Exactly solvable pieces for the spin-1/2 Heisenberg model on the bilayer trellis lattice, J = (−1, −1, 2/3, 1/2)

Spins 1/2 sit on the infinite bilayer trellis lattice. Its 2D cell has four sites (A1 to A4), and A1(1,0) is A1 shifted by (1,0) cells. Each cell's twelve bonds form four symmetry classes:
class 1, J₁ = −1: A1–A1(1,0), A2–A2(1,0), A3–A3(1,0), A4–A4(1,0) (in a layer, making chains)
class 2, J₂ = −1: A1–A2, A1–A2(1,0), A3–A4, A3–A4(−1,0) (in a layer, making chains)
class 3, J₃ = 2/3: A1–A2(0,1), A3–A4(0,−1) (in a layer, making dimers)
class 4, J₄ = 1/2: A1–A4, A2–A3 (rungs, making dimers)
H = Σ J Sᵢ·Sⱼ counts each bond once, with ħ = 1. Bound the ground-state energy per site, e.

Decimal bounds are rounded outwards (lower ones down, upper ones up). Gaps and percentages come from the printed numbers.

Let cₖ be the mean of ⟨S·S⟩ over class k. The classes have 1, 1, 1/2 and 1/2 bonds per site, so e = −c₁ − c₂ + (1/3)c₃ + (1/4)c₄. An operator inequality on a small piece, averaged over its symmetry copies, constrains c₁, c₂, c₃ and c₄ in any state. Minimizing e under such constraints gives a lower bound. A piece's sites are numbered as listed, and a sum of spins shares its letter with its quantum number.

Single bonds allow −3/4 ≤ c₁, c₂, c₃, c₄ ≤ 1/4, so e ≥ −15/16, with the optimum c = (1/4, 1/4, −3/4, −3/4).

Stars.
(a) On the two-arm star {A1, A4, A2(0,1)}, K = S₂+S₃ and T = S₁+K give S₁·K = (1/2)T(T+1) − (1/2)K(K+1) − 3/8, with minimum −1 at (K, T) = (1, 1/2) (next 0 at (0, 1/2), then 1/2 at (1, 3/2)). Its bonds 1–3 (class 3) and 1–2 (class 4) give c₃ + c₄ ≥ −1, which the last optimum's −3/2 violates.
By c₁ ≤ 1/4, c₂ ≤ 1/4, c₃ ≥ −3/4 and (a), e = (−c₁) + (−c₂) + (1/12)c₃ + (1/4)(c₃ + c₄) ≥ −1/4 − 1/4 − 1/16 − 1/4 = −13/16, now at c = (1/4, 1/4, −3/4, −1/4).

Simplices gain nothing, as c = (1/4, 1/4, −3/4, −1/4) still satisfies the one inequality kept for these pieces: c₁ + 2c₂ ≥ −3/4, from equal weights on the triangle {A1, A2, A2(1,0)}.

Complete multipartite pieces.
(b) On the square {A1, A3(0,1), A4, A2(0,1)} (opposite corners first), K = S₁+S₂, L = S₃+S₄ and T = K+L give K·L = (1/2)T(T+1) − (1/2)L(L+1) − (1/2)K(K+1), with minimum −2 at (K, L, T) = (1, 1, 0) (next −1 at (1, 1, 1)). Its bonds 1–4, 2–3 (class 3) and 1–3, 2–4 (class 4) give 2c₃ + 2c₄ ≥ −2, which the last optimum's −2 just meets.
They gain nothing, as c = (1/4, 1/4, −3/4, −1/4) still satisfies all 5 inequalities kept for these pieces. The others aren't listed here.

Pieces with weighted inner bonds gain nothing, as c = (1/4, 1/4, −3/4, −1/4) still satisfies all 54 inequalities kept for these pieces, which aren't listed here.

Trial states give upper bounds.
Put A3 and A4 down and A1 and A2 up, reversing with each step along the second axis. Then 0 of 4, 0 of 4, 2 of 2 and 2 of 2 bonds are antiparallel, so c = (1/4, 1/4, −1/4, −1/4) and e ≤ −31/48 < −0.6458.
On each antiparallel bond, with i up and j down, now apply exp(−2iθ SˣᵢSʸⱼ), and write s = sin θ, u = cos θ. These gates commute, and a partner of spin S shortens a site's mean spin by u^(2S). Summing 2S over a site's partners gives m = 2. With g = uᵐ⁻¹, a gated bond's ⟨S·S⟩ is multiplied by gᵢgⱼ + s(gᵢ + gⱼ), and any other's by u^(2S) for each partner that its ends don't share:
  c₁ = (1/4)u⁴
  c₂ = (1/4)u⁴
  c₃ = −(1/4)u² − (1/2)su
  c₄ = −(1/4)u² − (1/2)su
At s = 0.13, c ≈ (0.24162, 0.24162, −0.31022, −0.31022) and e ≤ −0.6642.

Each row keeps the pieces above it, except in the last column. Gaps run from the exact fractions above to the −0.6642 of the gated state, relative to its magnitude.
pieces added | inequalities kept for these pieces (the strongest for each left side) | e ≥ | gap | e ≥ from these and single bonds
single bonds | 8 | −0.9375 | 41% | −0.9375
stars | 28 | −0.8125 | 22% | −0.8125
simplices | 1 | −0.8125 | 22% | −0.9375
complete multipartite pieces | 5 | −0.8125 | 22% | −0.8125
pieces with weighted inner bonds | 54 | −0.8125 | 22% | −0.9375
The last column also rests on:
  for complete multipartite pieces, e = (−c₁) + (−c₂) + (1/12)c₃ + (1/8)(2c₃ + 2c₄) ≥ −1/4 − 1/4 − 1/16 − 1/4 = −13/16
Of the inequalities kept in all rows together, 85 aren't printed above, as no bound in the table needs them.

So −0.8125 ≤ e ≤ −0.6642. The gated state leaves slack 0.0084 in c₁ ≤ 1/4, 0.0084 in c₂ ≤ 1/4, 0.4398 in c₃ ≥ −3/4 and 0.3796 in (a). Multiplied by 1, 1, 1/12 and 1/4, that is 6%, 6%, 25% and 64% of the gap of 0.1483 (101% in all, owing to rounding). With e ≤ −0.6642, single bonds and the lettered inequalities force c₁ ≥ 0.101; c₂ ≥ 0.101; c₃ ≤ 0.070.

Varying J₄ alone needs no new inequality. The bound is then a broken line:
J₄ | optimal c | e ≥
0 to 2/3 | (1/4, 1/4, −3/4, −1/4) | −3/4 − (1/8)J₄
2/3 to 2 | (1/4, 1/4, −1/4, −3/4) | −7/12 − (3/8)J₄